Young-diagram inequalities for an SU(5) strip with two sites, one triangle and five squares per cell

For each n ∈ ℤ, the sites aₙ and bₙ have five states (colours), P swaps two sites, and

H = Σₙ [4 [P(aₙ, aₙ₊₁) + P(aₙ, aₙ₊₂) + P(bₙ, bₙ₊₁)] + 3 [P(aₙ, bₙ₊₁) + P(bₙ, aₙ₊₂)]].

Bound the ground-state energy per cell, e, in exact rationals.

Bounds are rounded outwards (lower ones down, upper ones up), but values after ≈ are rounded to the nearest. The gap and percentages come from the printed bounds.

Averaged over n, let x = ⟨P(aₙ, aₙ₊₁)⟩, y = ⟨P(aₙ, bₙ₊₁) + P(bₙ, aₙ₊₂)⟩/2, z = ⟨P(aₙ, aₙ₊₂)⟩ and u = ⟨P(bₙ, bₙ₊₁)⟩, so that e = 4x + 6y + 4z + 4u. A block here is two groups of sites, with one coupling inside each and one between them. The sum P(A) of all swaps in a group equals Σ(column − row) over the boxes of its Young diagram, which has at most five rows and is written by row lengths. The swaps across are P(A; B) = P(A ∪ B) − P(A) − P(B), and α⊗β → γ gives the diagrams of A, B and A ∪ B. A block's lowest level, averaged over its images under the lattice's symmetries, is a linear inequality on the means, and a linear program combines these.

Single bonds give x ≥ −1, y ≥ −1, z ≥ −1 and u ≥ −1, so e ≥ −4 − 6 − 4 − 4 = −18. Such blocks of three, four or five gain nothing in x, y, z and u alone.

Blocks of six sites:
- P(a₁, b₁, a₂, a₄, a₅; a₃) is least for [2111]⊗[1] → [21111], at −9 + 5 = −4, so 2x + y + 2z ≥ −4 (the last optimum had −5).
- P(a₁, b₁, b₃, a₄; a₂, b₂) − P(a₂, b₂) is least for [1111]⊗[2] → [21111], at (−9 + 6 − 1) − 1 = −5, tied with [211]⊗[11] → [21111], [211]⊗[2] → [2211] and [22]⊗[2] → [222], so x + 3y + z + 2u ≥ −5 (was −7).
Then e = (6/5)(2x + y + 2z) + (8/5)(x + 3y + z + 2u) + (4/5)u ≥ −24/5 − 8 − 4/5 = −68/5 = −13.6. An optimal point is x = −4/5, y = −2/5, z = −1, u = −1.

Bring in the uncoupled p = ⟨P(aₙ, bₙ₊₂) + P(bₙ, aₙ₊₃)⟩/2 and q = ⟨P(aₙ, aₙ₊₃)⟩, which must cancel in the end:
- 3P(a₁, b₁, a₄; a₂, b₂, a₃) − P(a₁, b₁, a₄) − P(a₂, b₂, a₃) is least for [111]⊗[21] → [21111], at 3(−9 + 3 − 0) − (−3) − 0 = −15, tied with [21]⊗[111] → [21111], [21]⊗[21] → [2211] and [3]⊗[3] → [33], so 5x + 9y + 6z + 3u − p − q ≥ −15.
- P(a₁, a₄, a₅; a₂, b₂, a₃) is least for [111]⊗[21] → [21111], at −9 + 3 − 0 = −6, tied with [21]⊗[111] → [21111], so 2x + 2y + 3z + p + q ≥ −6.
- 2P(a₁, a₃; a₂) − P(a₁, a₃) is least for [11]⊗[1] → [111], at 2(−3 + 1) − (−1) = −3, tied with [2]⊗[1] → [21], so 4x − z ≥ −3.
Then e = (19/37)(x + 3y + z + 2u) + (15/37)(5x + 9y + 6z + 3u − p − q) + (15/37)(2x + 2y + 3z + p + q) + (6/37)(4x − z) + (65/37)u ≥ −95/37 − 225/37 − 90/37 − 18/37 − 65/37 = −493/37 ≈ −13.3243. An optimal point is x = −69/74, y = −33/74, z = −27/37, u = −1, p = −9/74, q = −69/74.

Bring in the uncoupled r = ⟨P(bₙ, bₙ₊₂)⟩, which must cancel in the end:
- P(b₁, a₂, b₂, b₄; a₃, b₃) − P(a₃, b₃) is least for [1111]⊗[2] → [21111], at (−9 + 6 − 1) − 1 = −5, tied with [211]⊗[11] → [21111], [211]⊗[2] → [2211] and [22]⊗[2] → [222], so x + 3y + 2u + r ≥ −5.
- P(b₁, a₂, b₂, b₄, b₅; b₃) is least for [2111]⊗[1] → [21111], at −9 + 5 = −4, so y + 2u + 2r ≥ −4.
- 2P(b₁, b₃; b₂) − P(b₁, b₃) is least for [11]⊗[1] → [111], at 2(−3 + 1) − (−1) = −3, tied with [2]⊗[1] → [21], so 4u − r ≥ −3.
Then e = (424/925)(5x + 9y + 6z + 3u − p − q) + (424/925)(2x + 2y + 3z + p + q) + (268/925)(x + 3y + 2u + r) + (116/925)(4x − z) + (82/925)(y + 2u + 2r) + (432/925)(4u − r) ≥ −1272/185 − 2544/925 − 268/185 − 348/925 − 328/925 − 1296/925 = −12216/925 ≈ −13.2065. An optimal point is x = −866/925, y = −82/185, z = −689/925, u = −884/925, p = −13/185, q = −866/925, r = −761/925.

All two-group blocks of up to six among nine consecutive sites (ordered a₁, b₁, a₂, …), with 12 unknowns, give e ≥ −13.1268 from 11 inequalities, a separate certificate that is not printed. The uncoupled p, q and r were picked with hindsight, by trying subsets of the means in this program's certificate.

From above, take products of antisymmetrized blocks. A swap is −1 inside one, and between blocks its mean is the chance of equal colours. Periods of 1, 2, 3, 4 and 5 cells were searched.
- Single sites, repeated every three cells: give colour 1 to a₁, b₁, colour 2 to a₂, b₂ and colour 3 to a₃, b₃. Then x = 0, y = 0, z = 0 and u = 0, so e ≤ 0.
- Pairs, repeated every four cells: antisymmetrize b₁b₂ in colours {1, 2}, a₂a₃ in colours {1, 3}, b₃b₄ in colours {4, 5} and a₄a₅ in colours {4, 5}. Then x = (2×0 − 2×1)/4 = −1/2, y = (6×0 + 1/4 + 1/2)/8 = 3/32, z = 0 and u = (−2×1 + 2×0)/4 = −1/2, so e ≤ −55/16 = −3.4375.
- Up to five sites, repeated every five cells: antisymmetrize a₁a₂b₂a₃a₄ in a singlet and b₃b₄a₅b₅b₆ in a singlet. Then x = (−3×1 + 2×1/5)/5 = −13/25, y = (−4×1 + 6×1/5)/10 = −7/25, z = (−2×1 + 3×1/5)/5 = −7/25 and u = (2×1/5 − 3×1)/5 = −13/25, so e ≤ −174/25 = −6.96.

Numerically, weighted clusters of 7 sites certify e ≥ −12.867 (0.2 s), and a matrix-product state of bond dimension 32 certifies e ≤ −7.723 (24 s). The gap between the rational bounds −13.1268 (from all two-group blocks) and −174/25 is 6.17, about 54% of the best upper bound's depth below the infinite-temperature energy of 3.6.

The matrix-product state has x = −0.749, y = −0.083, z = −0.367, u = −0.690, p = 0.035, q = 0.003 and r = −0.186 (uncertified).

With coupling J on the x, z and u bonds, e = Jx + 6y + Jz + Ju. Keep to coupled pairs. Other blocks then matter too:
- P(a₁, b₁, a₂, a₄; b₂, a₃) − P(b₂, a₃) is least for [1111]⊗[2] → [21111], at (−9 + 6 − 1) − 1 = −5, tied with [211]⊗[11] → [21111], [211]⊗[2] → [2211] and [22]⊗[2] → [222], so 2x + 3y + z + u ≥ −5.
- P(a₁, b₁, a₂, b₄, a₅; a₃) is least for [2111]⊗[1] → [21111], at −9 + 5 = −4, so x + 2y + 2z ≥ −4.

J | optimal x, y, z, u | e ≥
0 to 30/11 | −2/5, −1, −4/5, −2/5 | −6 − (8/5)J
30/11 to 24/7 | −2/3, −2/3, −1, −2/3 | −4 − (7/3)J
24/7 to 12 | −4/5, −2/5, −1, −1 | −12/5 − (14/5)J